Certifying the spin gap of an acyclic C₁₂H₁₄ non-Kekulé diradical in the Pariser–Parr–Pople model

The molecule is C₁₂H₁₄, with the SMILES [CH2]C=CC=CC([CH2])=CC=CC=C. Its 12 carbons, numbered in that order, have one π orbital each, and the 11 bonds are 1–2–…–7, 8–9–10–11–12 and 6–8. The Hamiltonian is H = −t Σ hᵢⱼ + U Σ nᵢ↑nᵢ↓ + Σ Vᵢⱼ(nᵢ − 1)(nⱼ − 1), where hᵢⱼ = Σσ (c†ᵢσ cⱼσ + h.c.) hops along a bond. Here t = 2.4 eV and U = 8 eV. The geometry is idealized as flat, with bonds of 1.4 Å and 120° angles; 1–2–3–4, 2–3–4–5, 3–4–5–6, 4–5–6–8, 5–6–8–9, 6–8–9–10, 8–9–10–11 and 9–10–11–12 are trans. The last sum has each pair of atoms once. At r Å apart, Vᵢⱼ is the screened form U/(2√(1 + 0.6117r²)) rounded to 0.01 eV, which at the shortest distances gives 2.70 eV at 1.40 Å, 1.87 eV at 2.42 Å and 1.66 eV at 2.80 Å.

For 12 π electrons in this finite lattice model, E(S) is the lowest energy with total spin S. Which spin lies lowest, and by how much?

Bounds are rounded outwards (lower ones down, upper ones up). Gaps and ratios come from the rounded numbers.

The Hückel levels are ±4.901, ±4.157, ±3.649, ±2.400, ±1.729 and 0 (twice) eV, so 12 free electrons leave an open shell, with two in the two orbitals at 0 eV. That level is spanned by |1⟩ − |3⟩ + |5⟩ − |7⟩ and |1⟩ − |3⟩ + |5⟩ − |8⟩ + |10⟩ − |12⟩. Atoms 1, 3, 5, 7, 8, 10 and 12 form one sublattice, against five in the other, so Ovchinnikov's rule suggests S = 1. The table has the first four of the seven possible spins.

S | multiplets | free electrons | E(S) ≤ (Lanczos vector)
0 | 226,512 | −33.67 | −20.794
1 | 382,239 | −33.67 | −21.041
2 | 196,625 | −30.21 | −18.662
3 | 44,044 | −25.41 | −15.680

The trial states suggest Δ = E(0) − E(1) ≈ 0.247 eV, but a positive lower bound on Δ needs a lower bound on E(0) above −21.041 eV. We minimize ⟨H⟩ over moments for which ⟨A†B⟩ is a positive semidefinite matrix, and verify the dual solution in interval arithmetic. The sector enters as ⟨A†Z⟩ = 0 for Z = Σnᵢ − 12 and the total Sᶻ − S and S⁺, which annihilate a multiplet's top state. Moments are averaged over particle–hole conjugation and the symmetry (1↔12, 2↔11, 3↔10, 4↔9, 5↔8). Rung 0 draws A and B from 1, cᵢσ, nᵢ, nᵢ↑nᵢ↓, cᵢ↑cᵢ↓ and the spins Sᵢ, and each later rung adds a family, all together with adjoints, spin-rotated images and i ↔ j.

rung | added | moments | seconds | E(0) ≥ | E(1) ≥ | Δ ≥ | Δ ≤
0 | – | 169 and 297 | 0.2 | −33.671 | −33.671 | −12.630 | 12.877
1 | nᵢ↓cᵢ↑ on the 12 atoms | 218 and 400 | 0.3 | −23.887 | −23.217 | −2.846 | 2.423
2 | c†ᵢσ cⱼσ′ and cᵢσ cⱼσ′ on the 11 bonds | 435 and 915 | 1.6 | −22.610 | −22.006 | −1.569 | 1.212
3 | Sᶻᵢcⱼ↑ + S⁻ᵢcⱼ↓ on the 11 bonds | 589 and 1228 | 2.7 | −21.713 | −21.579 | −0.672 | 0.785
4 | nᵢcⱼ↑ on the 11 bonds | 831 and 1722 | 6.8 | −21.655 | −21.501 | −0.614 | 0.707
5 | c†ⱼ↓cᵢ↑cᵢ↓ on the 11 bonds | 1161 and 2392 | 14 | −21.597 | −21.416 | −0.556 | 0.622
6 | Sᶻᵢcₖ↑ + S⁻ᵢcₖ↓ on the 11 pairs i, k two bonds apart | 1568 and 3266 | 36 | −21.430 | −21.310 | −0.389 | 0.516

No rung proves Δ > 0: the last leaves 0.636 eV between the bounds on E(0), which is 2.6 times the expected gap. The differences of each rung's two lower bounds, −0.670, −0.604, −0.134, −0.154, −0.181 and −0.120 eV from rung 1 on, are only estimates, and rungs 1, 2, 3, 4, 5 and 6 have the sign opposite to the trial states'.

Fixing Sᶻ = 0 alone could never prove this order, since the triplet has such a component too. At rung 4 the bound with no condition on the spin is −21.711 eV, against −21.655 eV for S = 0.

Some uncertified moments at rung 6, beside the symmetry-averaged trial states', are:

moment | S = 0, optimum | S = 0, trial | S = 1, optimum | S = 1, trial
⟨Sᶻ₁⟩ | 0.000 | 0.000 | 0.174 | 0.176
⟨Sᶻ₂⟩ | 0.000 | 0.000 | −0.056 | −0.069
⟨Sᶻ₃⟩ | 0.000 | 0.000 | 0.170 | 0.191
⟨Sᶻ₄⟩ | 0.000 | 0.000 | −0.066 | −0.089
⟨Sᶻ₅⟩ | 0.000 | 0.000 | 0.175 | 0.201
⟨Sᶻ₆⟩ | 0.000 | 0.000 | −0.068 | −0.089
⟨Sᶻ₇⟩ | 0.000 | 0.000 | 0.275 | 0.270
⟨h₁₂⟩ | 1.413 | 1.397 | 1.437 | 1.475
⟨h₂₃⟩ | 1.032 | 1.054 | 1.002 | 0.968
⟨h₃₄⟩ | 1.166 | 1.030 | 1.176 | 1.182
⟨h₄₅⟩ | 1.224 | 1.349 | 1.212 | 1.210
⟨h₅₆⟩ | 0.938 | 0.745 | 0.929 | 0.893
⟨h₆₇⟩ | 1.201 | 1.480 | 1.201 | 1.262
electrons per orbital at −2.400 | 1.871 | 1.860 | 1.867 | 1.860
electrons per orbital at −1.729 | 1.805 | 1.789 | 1.782 | 1.803
electrons per orbital at 0.000 | 1.000 | 1.000 | 1.000 | 1.000
electrons per orbital at 1.729 | 0.195 | 0.211 | 0.218 | 0.197

For the plain Hubbard model on the same graph, in units of t, the first rungs give these lower bounds on Δ.

model | E(1) ≤ | E(0) ≤ | difference | rung 1 | rung 2 | rung 3 | rung 4 | rung 5
Hubbard, U = 1t | −11.411 | −11.342 | 0.069 | −0.372 | −0.352 | −0.121 | −0.107 | −0.093
Hubbard, U = 2t | −9.276 | −9.176 | 0.100 | −0.725 | −0.628 | −0.240 | −0.225 | −0.193
Hubbard, U = 4t | −6.341 | −6.242 | 0.099 | −1.140 | −0.932 | −0.380 | −0.357 | −0.292